A spin-6 Bose gas with collision energies 5, 5, 6, 0, 6, 9, 8: bounds for all particle numbers

N bosons of spin f = 6 share one spatial mode, so each has 13 states. With n_F the number of pairs of total spin F = 0, 2, 4, 6, 8, 10, 12,
H = 5 n₀ + 5 n₂ + 6 n₄ + 6 n₈ + 9 n₁₀ + 8 n₁₂.
Bound the ground-state energy E_N for every N, and the energy per pair e = lim 2E_N/N².

Bounds are rounded outwards (lower ones down, upper ones up), and the certificate's constant and x_F terms down. Gaps and percentages come from the printed numbers, and pair fractions are rounded to sum to 1.

The energy per pair is linear in the fractions x_F of pairs with each F, and any condensate bounds it from above. In one Zeeman state the x_F are squared Clebsch–Gordan coefficients, and the energies are about 8 for |6⟩, 8.478 for |5⟩, 7.575 for |4⟩, 5.758 for |3⟩, 6.348 for |2⟩, 6.286 for |1⟩ and 6.274 for |0⟩. The lowest has x = (0, 0, 0, 84/323, 24/133, 1485/7429, 1100/3059). Among all superpositions of two Zeeman states, the following have the two lowest interior minima. The state √p |6⟩ + √(1 − p) |−3⟩ has at most 8 p² + 5.7585 (1 − p)² + 5.9344 p(1 − p), which is at most 4.763 at p = 0.357. The state √p |6⟩ + √(1 − p) |−2⟩ has at most 8 p² + 6.3483 (1 − p)² + 7.2791 p(1 − p), which is at most 5.311 at p = 0.383. Varying all 13 amplitudes gives e ≤ 4.745, with x ≈ (0, 0.00003, 0.09767, 0.34237, 0.19576, 0.07039, 0.29378).

For k = 1, …, 12, the rank-k multipole's square, N + 2 Σ R_k(F) n_F with the 6j symbol R_k(F) = 13{6 6 F; 6 6 k}, isn't negative. So G_k = Σ R_k(F) x_F ≥ −1/(N − 1), which tends to 0. Minimizing over the x_F under such conditions bounds e from below. Start from e ≥ 0 at x₆ = 1, and each time impose the violated one that gains most. Only the closest runners-up are named, and bounds come from the unrounded minima.
1. G₁ = (−42 x₀ − 39 x₂ − 32 x₄ − 21 x₆ − 6 x₈ + 13 x₁₀ + 36 x₁₂)/42 is −0.5 there. Imposing G₁ ≥ 0 gives e ≥ 2.947, at x₆ = 12/19 and x₁₂ = 7/19. In its place, G₅ (which was −0.17) would give 1.681, G₈ (which was −0.33) would give 1.244 and G₄ (which was −0.27) would give 1.054.
2. G₈ = (49742 x₀ − 23902 x₂ + 17461 x₄ − 16485 x₆ + 18657 x₈ + 6193 x₁₀ + 121 x₁₂)/49742 is −0.208 there. Imposing G₈ ≥ 0 gives e ≥ 4.086, at x₀ ≈ 0.143, x₆ ≈ 0.436 and x₁₂ ≈ 0.421. In its place, G₅ (which was −0.075) would give 3.794, G₇ (which was −0.044) would give 3.572 and G₄ (which was −0.092) would give 3.455.
3. G₅ = (−5236 x₀ − 578 x₂ + 2320 x₄ − 903 x₆ − 930 x₈ + 1749 x₁₀ + 484 x₁₂)/5236 is −0.179 there. Imposing G₅ ≥ 0 gives e ≥ 4.635, at x₄ ≈ 0.1322, x₆ ≈ 0.3432, x₈ ≈ 0.1773 and x₁₂ ≈ 0.3473. In its place, G₇ (which was −0.17) would give 4.266.
4. G₇ = (−106590 x₀ + 36822 x₂ − 6935 x₄ − 8145 x₆ + 8145 x₈ + 29425 x₁₀ + 1089 x₁₂)/106590 is −0.0177 there. Imposing G₇ ≥ 0 gives e ≥ 4.702, at x₄ ≈ 0.1037, x₆ ≈ 0.3463, x₈ ≈ 0.1881, x₁₀ ≈ 0.0569 and x₁₂ ≈ 0.3050. In its place, G₄ (which was −0.0058) would give 4.680.
5. G₄ = (47124 x₀ + 17136 x₂ − 17297 x₄ − 12600 x₆ + 16542 x₈ − 1584 x₁₀ + 9801 x₁₂)/47124 is −0.0031 there. Imposing G₄ ≥ 0 gives e ≥ 4.722, at x₂ ≈ 0.004, x₄ ≈ 0.106, x₆ ≈ 0.341, x₈ ≈ 0.188, x₁₀ ≈ 0.051 and x₁₂ ≈ 0.310.
All 12 now hold. As Σ x_F = 1,
5 x₀ + 5 x₂ + 6 x₄ + 6 x₈ + 9 x₁₀ + 8 x₁₂ ≥ 4.7222 + 1.235 G₁ + 1.749 G₈ + 9.313 G₅ + 2.828 G₇ + 6.369 G₄ + 5.5358 x₀,
so for every N, 4.7222 N(N − 1) − 21.494 N ≤ 2E_N ≤ 4.745 N(N − 1). This certificate is rounded.

Unrounded, the best condensate has, for k ≤ 8, G₁ ≈ 1.5×10⁻⁵, G₂ ≈ 0.054, G₃ ≈ 0.28, G₄ ≈ 7.0×10⁻⁵, G₅ ≈ 0.00013, G₆ ≈ 0.074, G₇ ≈ 0.0049, G₈ ≈ 0.0037. With its energy rounded up to 4.745, the excess of 0.0228 over 4.7222 comes from the certificate's terms (multiplier times value in the unrounded state), led by 2.828·0.00489 for G₇ (61%), 1.749·0.00371 for G₈ (28%) and 9.313·0.000131 for G₅ (5%). The other 6% is rounding and smaller terms.

Any q of the bosons have at least the q-particle ground energy, so that energy per pair also bounds e. It can be taken for the plain H, or after subtracting the best multiples of the G_k.
q | levels | e ≥, plain | e ≥, with G_k | gap | time
2 | 7 | 0.000 | 4.722 | 1.5% | 2 ms
3 | 25 | 0.000 | 4.722 | 1.5% | 0.2 s
4 | 86 | 2.420 | 4.722 | 1.5% | 0.4 s
6 | 676 | 2.907 | 4.722 | 1.5% | 1 s
Gaps are shares of 575/91 − 4.745, the gain over the mean pair energy. So 4.722 ≤ e ≤ 4.745. With the energy capped at that upper bound, the linear program proves that the optimal condensate has x₀ ≤ 0.005 and a spin per boson, √(42 G₁), of at most 0.74.

At finite N, the bounds on E_N are:
N | ≥ (same certificate) | ≥ (linear program at this N) | ≤ (diagonalization) | ≤ (condensate)
4 | −14.7 | 5.8 | 14.6 | 28.5
5 | −6.6 | 15.8 | 29.1 | 47.5
6 | 6.3 | 31.2 | 43.7 | 71.2
8 | 46.2 | 74.9 | 101.5 | 132.9
9 | 73.2 | 104.5 | 130.5 | 170.9